Bound states of a waveguide link with two leads

· · · · A · ·
· · · · B C D
← E · F G H ·
· I J K L M N
· O P Q · · ↓
· · R · · · ·

A to R are unit squares. Each arrow continues its row or column to infinity. With hard walls, bound the eigenvalues λₙ of −∇² below the continuum.

Bounds are rounded outwards (lower ones down, upper ones up). Gaps and binding energies come from the printed numbers.

The leads are 1 wide, so the continuum's edge is π² = 9.869604. Hersch's method gives each shared border its own number p, and adds p∫ψ² over that border to the energy on one side and −p∫ψ² on the other, which changes nothing in total. Each piece then separates into intervals with these Robin coefficients at their ends (∞ at walls), and λ₁ is at least the lowest piece's level. The table gives each interval's two coefficients and its ground state, with rounded constants and coordinates measured within the piece, and adds up the exact levels, each rounded down.

piece | x ends: ground state | y ends: ground state | level ≥
A | (∞, ∞): sin(πx) | (−2.8, ∞): sinh(2.78(1−y)) | 9.86 − 7.72 = 2.14
B | (∞, 0.5): sin(1.84x) | (−1.2, 2.8): sinh(1.08(1−y) + 0.41) | 3.37 − 1.18 = 2.19
C | (−0.5, 2.8): sin(0.708(1−x) + 0.25) | (−0.4, ∞): sin(1.26(1−y)) | 0.50 + 1.59 = 2.09
D | (−2.8, ∞): sinh(2.78(1−x)) | (∞, ∞): sin(πy) | −7.72 + 9.86 = 2.14
E | (2.78, ∞): sin(2.42(1−x)) | (−2, ∞): sinh(1.92(1−y)) | 5.87 − 3.67 = 2.20
F | (∞, −0.8): sin(0.759x) | (−0.4, ∞): sin(1.26(1−y)) | 0.57 + 1.59 = 2.16
G | (0.8, 0.4): cos(1.03x − 0.66) | (0.2, 1.2): cos(1.04y − 0.19) | 1.06 + 1.09 = 2.15
H | (−0.4, ∞): sin(1.26(1−x)) | (0.2, 0.4): cos(0.750y − 0.26) | 1.59 + 0.56 = 2.15
I | (∞, −0.5): sin(1.17x) | (−0.2, 2): sin(0.925(1−y) + 0.43) | 1.35 + 0.85 = 2.20
J | (0.5, −0.7): cosh(0.767x + 0.78) | (0.1, ∞): sin(1.63(1−y)) | −0.59 + 2.66 = 2.07
K | (0.7, 0.3): cos(0.945x − 0.64) | (1, 0.4): cos(1.09y − 0.74) | 0.89 + 1.19 = 2.08
L | (−0.3, 0.6): sin(0.330(1−x) + 0.50) | (∞, −0.2): sin(1.43y) | 0.10 + 2.05 = 2.15
M | (−0.6, 2): sin(0.369(1−x) + 0.18) | (∞, −0.2): sin(1.43y) | 0.13 + 2.05 = 2.18
N | (−2, ∞): sinh(1.92(1−x)) | (2.78, ∞): sin(2.42(1−y)) | −3.67 + 5.87 = 2.20
O | (∞, −1.2): sinh(0.790x) | (∞, 0.2): sin(1.69y) | −0.63 + 2.85 = 2.22
P | (1.2, 0.1): cos(0.985x − 0.88) | (2.8, −0.1): sin(1.10y + 0.38) | 0.96 + 1.22 = 2.18
Q | (−0.1, ∞): sin(1.50(1−x)) | (∞, −1): y | 2.26
R | (∞, ∞): sin(πx) | (∞, −2.8): sinh(2.78y) | 9.86 − 7.72 = 2.14

The leads at E and N, with p = −2.78, have π² − 2.78² ≥ 2.14. So λ₁ ≥ 2.07.

Cutting off a lead 1.5 widths down with a Robin wall of coefficient κ leaves a tail that costs at least its threshold minus κ². So λₙ is at least the smaller of that and the cut region's n-th level, which finite elements bound by Lehmann–Goerisch. The same functions, with tails that decay at the rate κ, give upper bounds. Binding is the edge minus the upper bound.

n | κ | lower | upper | binding/edge | gap/binding
1 | 2.719 | 2.47084 | 2.47088 | 75.0% | 0.00054%
2 | 2.596 | 3.12856 | 3.12859 | 68.3% | 0.00045%
3 | 2.226 | 4.90974 | 4.90980 | 50.3% | 0.0012%
4 | 1.932 | 6.13527 | 6.13539 | 37.8% | 0.0032%
5 | 1.722 | 6.90307 | 6.90317 | 30.1% | 0.0034%
6 | 1.231 | 8.35124 | 8.35156 | 15.4% | 0.021%
7 | 0.7159 | 9.35663 | 9.35679 | 5.20% | 0.031%
8 | 0.4743 | 9.64433 | 9.64451 | 2.28% | 0.080%

Neumann cuts at the arrows' tails leave level 9 at or above 10.01, so exactly eight levels lie below the edge. The maps give the trial probabilities in percent (uncertified), with the sign of ψ, or ± where both signs matter.

n = 1, with under 1% in the leads:
 ·  ·  · <1  ·  ·
 ·  ·  ·  5  4 <1
<1  ·  6 28 13  ·
 1  4 12 15  6 <1
 1  3  2  ·  ·  ·
 · <1  ·  ·  ·  ·

n = 2, with under 1% in the leads:
  ·   ·   ·  <1   ·   ·
  ·   ·   ·  −2  −2  <1
 <1   ·  <1  −6  −5   ·
 +8 +22  +8  −2  −2  <1
 +7 +27  +8   ·   ·   ·
  ·  +1   ·   ·   ·   ·

n = 3, with under 1% in the leads:
  ·   ·   ·  <1   ·   ·
  ·   ·   · −10 −13  −1
 <1   ·  +8  ±7 −10   ·
 −6  ±3 +21 +10  <1  <1
 −5  −5  +1   ·   ·   ·
  ·  <1   ·   ·   ·   ·

n = 4, with under 1% in the leads:
  ·   ·   ·  −1   ·   ·
  ·   ·   · −14 −12  <1
 +1   ·  −1  ±5  ±7   ·
 +7  ±3  −8 +10 +19  +2
 +4  ±2  −4   ·   ·   ·
  ·  <1   ·   ·   ·   ·

n = 5, with 1% in the leads:
  ·   ·   ·  <1   ·   ·
  ·   ·   ·  +1  <1  <1
 +3   ·  +9  +8  −7   ·
+16  ±4  ±6  ±3 −14  −3
 +6  ±8 −11   ·   ·   ·
  ·  <1   ·   ·   ·   ·

n = 6, with 4% in the leads:
  ·   ·   ·  <1   ·   ·
  ·   ·   ·  ±1  −4  −1
−10   ·  ±1  +8  −2   ·
−12  −7 −10  ±1  −4  −3
 +3 +23  ±1   ·   ·   ·
  ·  +5   ·   ·   ·   ·

n = 7, with 29% in the leads:
  ·   ·   ·  +1   ·   ·
  ·   ·   ·  +4  +1  <1
 −5   ·  +4  ±3  −4   ·
 ±1  <1  ±2  −1  +8 +32
 +2  ±1  −2   ·   ·   ·
  ·  <1   ·   ·   ·   ·

n = 8, with 34% in the leads (rounding makes the sum 99%):
  ·   ·   ·  +1   ·   ·
  ·   ·   ·  +4  −6  −2
+21   ·  <1  +4  −3   ·
 ±4  −2  −2  −1  <1  +3
 −3  ±5  +3   ·   ·   ·
  ·  +1   ·   ·   ·   ·